A Schur complement for Rydberg atoms with blockade on a graph of six sites and ten bonds

The bonds ⟨ij⟩ are 1–2, 2–3, 2–4, 2–5, 2–6, 3–5, 3–6, 4–5, 4–6, 5–6. Each atom is 0 or 1 (excited, at energy δ), and bonded atoms are never both excited. Each allowed flip has amplitude −g. Enclose the lowest eigenvalue E₀ for
  (a) g = 2; δ = −3
  (b) g = 3 on sites 5, 6 and 2 elsewhere; δ = −6 on site 1, −1 on sites 5, 6 and 1 elsewhere
  (c) g = 1; δ = 2

Bounds, including intermediate ones, are rounded outwards (lower ones down, upper ones up). Percentages come from the rounded numbers as printed.

(a) No off-diagonal element is positive, so by Perron–Frobenius some ground state is nonnegative and has every symmetry. Up to the site permutations (3 4) and (5 6), the amplitudes (with their weights) are ψ₁ on 000000 (1), ψ₂ on 100000 (1), ψ₃ on 010000 (1), ψ₄ on 001000 (2), ψ₅ on 000010 (2), ψ₆ on 101000 (2), ψ₇ on 100010 (2), ψ₈ on 001100 (1), ψ₉ on 101100 (1). The weight w counts the configurations that share an amplitude. H is symmetric for the squared norm Σ wψ², and ⟨H⟩ = Σ wψ(Hψ)/Σ wψ². On the amplitudes, H acts as
  (Hψ)₁ = −2ψ₂ − 2ψ₃ − 4ψ₄ − 4ψ₅
  (Hψ)₂ = −2ψ₁ − 3ψ₂ − 4ψ₆ − 4ψ₇
  (Hψ)₃ = −2ψ₁ − 3ψ₃
  (Hψ)₄ = −2ψ₁ − 3ψ₄ − 2ψ₆ − 2ψ₈
  (Hψ)₅ = −2ψ₁ − 3ψ₅ − 2ψ₇
  (Hψ)₆ = −2ψ₂ − 2ψ₄ − 6ψ₆ − 2ψ₉
  (Hψ)₇ = −2ψ₂ − 2ψ₅ − 6ψ₇
  (Hψ)₈ = −4ψ₄ − 6ψ₈ − 2ψ₉
  (Hψ)₉ = −4ψ₆ − 2ψ₈ − 9ψ₉

Single out ψ₉, which has the lowest diagonal entry. Call its index a, and write Hₐₖ for the coefficient of ψₖ in (Hψ)ₐ. The block Q of the other amplitudes has no positive off-diagonal element. So for any positive vector u, it exceeds the diagonal matrix of the ratios dₖ = (Qu)ₖ/uₖ by a sum of squares. Eliminating those amplitudes then proves H ≥ E, if E is below every dₖ and Σₖ HₐₖHₖₐ/(dₖ − E) ≤ Hₐₐ − E. With u = (3, 4, 1, 3, 2, 5, 2, 5) the ratios are −10, −23/2, −9, −35/3, −8, −44/5, −12, −42/5, and E = −12.31 passes:
  8/(−44/5 + 12.31) + 4/(−42/5 + 12.31) ≤ 3.3023 ≤ −9 + 12.31 = 3.31.

For an upper bound, ψ = (5, 9, 1, 8, 2, 15, 4, 15, 29) has Hψ = (−60, −113, −13, −94, −24, −182, −46, −180, −351) and ⟨H⟩ = (−300 − 1017 − 13 − 1504 − 96 − 5460 − 368 − 2700 − 10179)/(25 + 81 + 1 + 128 + 8 + 450 + 32 + 225 + 841) ≤ −12.0809. Second-order perturbation theory, Hₐₐ − Σₖ HₐₖHₖₐ/(Hₖₖ − Hₐₐ), gives −9 − 8/3 − 4/3 = −13, provably too low.

Hence −12.31 ≤ E₀ ≤ −12.0809, a gap of 7.4% of the trial energy's depth below the best unsymmetrized configuration (at −9). Numerically (uncertified) E₀ ≈ −12.0843, so the lower bound has 99% of the slack.

(b) Now
  (Hψ)₁ = −2ψ₂ − 2ψ₃ − 4ψ₄ − 6ψ₅
  (Hψ)₂ = −2ψ₁ − 6ψ₂ − 4ψ₆ − 6ψ₇
  (Hψ)₃ = −2ψ₁ + ψ₃
  (Hψ)₄ = −2ψ₁ + ψ₄ − 2ψ₆ − 2ψ₈
  (Hψ)₅ = −3ψ₁ − ψ₅ − 2ψ₇
  (Hψ)₆ = −2ψ₂ − 2ψ₄ − 5ψ₆ − 2ψ₉
  (Hψ)₇ = −3ψ₂ − 2ψ₅ − 7ψ₇
  (Hψ)₈ = −4ψ₄ + 2ψ₈ − 2ψ₉
  (Hψ)₉ = −4ψ₆ − 2ψ₈ − 4ψ₉

Single out ψ₇. With u = (5, 12, 1, 2, 3, 5, 1, 3) the ratios are −52/5, −17/2, −9, −10, −6, −59/5, −12, −34/3, and E = −12.34 passes:
  18/(−17/2 + 12.34) + 4/(−6 + 12.34) ≤ 5.3185 ≤ −7 + 12.34 = 5.34.

For an upper bound, ψ = (6, 18, 1, 2, 4, 7, 12, 1, 4) has Hψ = (−70, −220, −11, −26, −46, −83, −146, −14, −46) and ⟨H⟩ = (−420 − 3960 − 11 − 104 − 368 − 1162 − 3504 − 14 − 184)/(36 + 324 + 1 + 8 + 32 + 98 + 288 + 1 + 16) = −9727/804 ≤ −12.0982. Second-order perturbation theory gives −7 − 18 − 2/3 ≈ −25.667, provably too low.

Hence −12.34 ≤ E₀ ≤ −12.0982, a gap of 4.7% of the trial energy's depth below the best unsymmetrized configuration (at −7). Numerically E₀ ≈ −12.1050, so the lower bound has 97% of the slack.

(c) Now
  (Hψ)₁ = −ψ₂ − ψ₃ − 2ψ₄ − 2ψ₅
  (Hψ)₂ = −ψ₁ + 2ψ₂ − 2ψ₆ − 2ψ₇
  (Hψ)₃ = −ψ₁ + 2ψ₃
  (Hψ)₄ = −ψ₁ + 2ψ₄ − ψ₆ − ψ₈
  (Hψ)₅ = −ψ₁ + 2ψ₅ − ψ₇
  (Hψ)₆ = −ψ₂ − ψ₄ + 4ψ₆ − ψ₉
  (Hψ)₇ = −ψ₂ − ψ₅ + 4ψ₇
  (Hψ)₈ = −2ψ₄ + 4ψ₈ − ψ₉
  (Hψ)₉ = −2ψ₆ − ψ₈ + 6ψ₉

Single out ψ₁. With u = (5, 3, 4, 4, 2, 2, 2, 1) the ratios are 2/5, 2, 1, 3/2, −1, −1/2, −1/2, 0, and E = −1.95 passes:
  1/(2/5 + 1.95) + 1/(2 + 1.95) + 2/(1 + 1.95) + 2/(3/2 + 1.95) ≤ 1.9364 ≤ 1.95.

With u = (15, 10, 12, 11, 5, 5, 5, 2) the ratios are 2/3, 2, 7/6, 17/11, −9/5, −6/5, −6/5, −3/2, and E = −1.89 passes:
  1/(2/3 + 1.89) + 1/(2 + 1.89) + 2/(7/6 + 1.89) + 2/(17/11 + 1.89) ≤ 1.8847 ≤ 1.89.

For an upper bound, ψ = (24, 9, 6, 8, 7, 3, 3, 3, 1) has Hψ = (−45, −18, −12, −14, −13, −6, −4, −5, −3) and ⟨H⟩ = (−1080 − 162 − 72 − 224 − 182 − 36 − 24 − 15 − 3)/(576 + 81 + 36 + 128 + 98 + 18 + 18 + 9 + 1) = −1798/965 ≤ −1.8632. Second-order perturbation theory gives −1/2 − 1/2 − 1 − 1 = −3, provably too low.

Hence −1.89 ≤ E₀ ≤ −1.8632, a gap of 1.4% of the trial energy's depth below the best unsymmetrized configuration (at 0). Numerically E₀ ≈ −1.8653, so the lower bound has 92% of the slack.